Relaxation rate of a facilitated spin chain with additive rates

In equilibrium the sites of an infinite chain independently hold 0 or 1, with probabilities 1/4 and 3/4. Site i is redrawn at a rate equal to the number of the sets {i − 1, i + 2} and {i + 1, i + 3} that hold only 1's. Bound the generator's gap Δ.

All bounds are rounded outwards (lower ones down, upper ones up). The percentage width comes from the printed bounds, as does the percentage after “at least”, which is rounded down.

Minus the generator is H = Σhᵢ, where hᵢ = g(1 − average over site i), and the rate g depends on the context, which is written with a dot for that site. A site with 111 on its right is always mobile, so that string can spread to free any site, and only constants are invariant.

On 2 free sites (in parentheses) between fixed ones, the nonzero blocks of H are
0(00,01)101 (and 3 more with this spectrum): [[3,−3], [−1,1]]/4, eigenvalues 0, 1
0(00,01,10,11)111 (and 1 more with this spectrum): [[3,−3,0,0], [−1,4,0,−3], [0,0,6,−6], [0,−1,−2,3]]/4, characteristic polynomial x(16x³ − 64x² + 75x − 24), eigenvalues 0, 0.523, 1.35, 2.13
0(01,10,11)010 (and 4 more with this spectrum): [[3,0,−3], [0,3,−3], [−1,−1,2]]/4, eigenvalues 0, 3/4, 5/4
1(00,01,10,11)101: [[6,−3,−3,0], [−1,4,0,−3], [−1,0,4,−3], [0,−1,−1,2]]/4, eigenvalues 0, 1 (×2), 2
1(00,01,10,11)111: [[6,−3,−3,0], [−1,7,0,−6], [−1,0,7,−6], [0,−2,−2,4]]/4, characteristic polynomial x(4x − 7)(4x² − 17x + 16), eigenvalues 0, (17 − √33)/8, 7/4, (17 + √33)/8

On 3 free sites, the slowest blocks of H are
0(000,001,010,011,100,101,110,111)111: [[3,−3,0,0,0,0,0,0], [−1,4,0,−3,0,0,0,0], [0,0,9,−6,0,0,−3,0], [0,−1,−2,6,0,0,0,−3], [0,0,0,0,6,−3,−3,0], [0,0,0,0,−1,7,0,−6], [0,0,−1,0,−1,0,8,−6], [0,0,0,−1,0,−2,−2,5]]/4, characteristic polynomial x(2x − 3)(128x⁶ − 1344x⁵ + 5504x⁴ − 11136x³ + 11570x² − 5715x + 1002), eigenvalues 0, 0.372, 0.917, 1.41, 3/2, …
1(000,001,010,011,100,101,110,111)101: [[3,−3,0,0,0,0,0,0], [−1,4,0,0,0,−3,0,0], [0,0,6,−3,0,0,−3,0], [0,0,−1,7,0,0,0,−6], [0,0,0,0,6,−3,−3,0], [0,−1,0,0,−1,5,0,−3], [0,0,−1,0,−1,0,5,−3], [0,0,0,−2,0,−1,−1,4]]/4, characteristic polynomial x(x − 1)(x − 2)(256x⁵ − 1792x⁴ + 4640x³ − 5504x² + 2925x − 531), eigenvalues 0, 0.368, 0.914, 1, 1.38, …

Upper bounds. A test function Σₓe^(ikx)uₓ gives Δ ≤ f/S, its Dirichlet form over its variance, per site. Below, [w] is 1 where the string w occurs and 0 elsewhere. For u = [000000] at k = 0, f sums probability × rate × |change|² over one direction of each move that contributes: 00000(1→0)101 27/262144 × 1/4 × 1; 00000(1→0)111 81/262144 × 1/4 × 1. S is the Fourier sum of the covariances at all distances, and both come from unrounded values. The best few distinct bounds from each length of string, with k the best multiple of π/2 or π/3 for each u:
u | mean | covariance at distance 0, 1, … | k | S | f | Δ ≤
[0] | 1/4 | 3/16 | 0 | 3/16 | 27/128 | 9/8
[00] | 1/16 | 15/256, 3/256 | 0 | 21/256 | 27/512 | 9/14
[01] | 3/16 | 39/256, −9/256 | π | 57/256 | 135/512 | 45/38
[000] | 1/64 | 63/4096, 15/4096, 3/4096 | 0 | 99/4096 | 27/4096 | 3/11
[100] | 3/64 | 183/4096, −9/4096, −9/4096 | π/2 | 201/4096 | 189/4096 | 63/67
[0000] | 1/256 | 255/65536, 63/65536, 15/65536, 3/65536 | 0 | 417/65536 | 27/16384 | 36/139
[00000] | 1/1024 | 0.000976, 0.000243, 0.0000601, 0.0000143, … | 0 | 1695/1048576 | 27/65536 | 144/565
[000000] | 1/4096 | 0.000244, 0.0000610, 0.0000152, 3.76×10⁻⁶, … | 0 | 6813/16777216 | 27/262144 | 192/757
Optimizing u on 2, 3, 7, 9 sites (2, 4, 64, 256 parameters, 0.5 s) gives Δ ≤ 0.637, 0.261, 0.152, 0.136 at k = 0.

Lower bounds. Let εₘ be the least nonzero level of m consecutive terms with the worst fixed boundary. Terms more than 3 apart commute, so their products are ≥ 0, and ‖h‖ ≤ 2. Squaring the block and adding its translates, as Knabe did, then gives Δ ≥ (mεₘ − 3² × 2)/(m − 3), which no length below makes positive. More flexibly, a semidefinite program makes Σᵢⱼhᵢhⱼ/(m − |i − j|) − γΣhᵢ/m + Y⊗1 − 1⊗Y ≥ 0 on the block, where Y acts on the excited states of m − 1 terms, within each class of strings that they connect. Over all translates Y cancels and only distant products are missing, so H² ≥ γH and Δ ≥ γ.
m | largest matrix | εₘ ≥ | that boundary | unknowns in Y | γ | seconds
4 | 16 | 0.2817 | 0…111 | 203 | fails (≈ −0.076) | 0.1
5 | 32 | 0.2206 | 0…110 | 913 | 0.0603 | 0.8
6 | 64 | 0.1878 | 0…110 | 3811 | 0.0867 | 18
7 | 128 | 0.1682 | 0…110 | – | not run | 0.1
8 | 256 | 0.1549 | 0…101 | – | not run | 0.3

What mattered at m = 5. Each version of that inequality is limited by a worst block state (uncertified), whose products at distance 0, 1, … add up to about the best γ, in units of its energy. With Y = 0 it has 32, 36, 4, 15, 13% of its energy on successive terms, whereas Y forces equal shares.
version | % of its energy in the leading contexts | products by distance | γ
Y = 0 | 0·111: 66, 1·111: 21, 0·101: 11, 1·011: 2, the rest: <1 | 1.208, −0.497, 0.091, −1.319, 0.029 | none
no products beyond distance 3 | 0·111: 61, 0·101: 10, 1·111: 10, 1·011: 8, the rest: 11 | 1.096, −0.523, −0.093, −0.493 | none
full | 0·111: 68, 0·101: 10, 1·111: 8, 1·011: 7, the rest: 7 | 1.0793, −0.5281, −0.0640, −0.4546, 0.0278 | 0.0603

So 0.0867 ≤ Δ ≤ 0.136, a width of 36% of the upper bound. The level ε₈ exceeds Δ by at least 13%.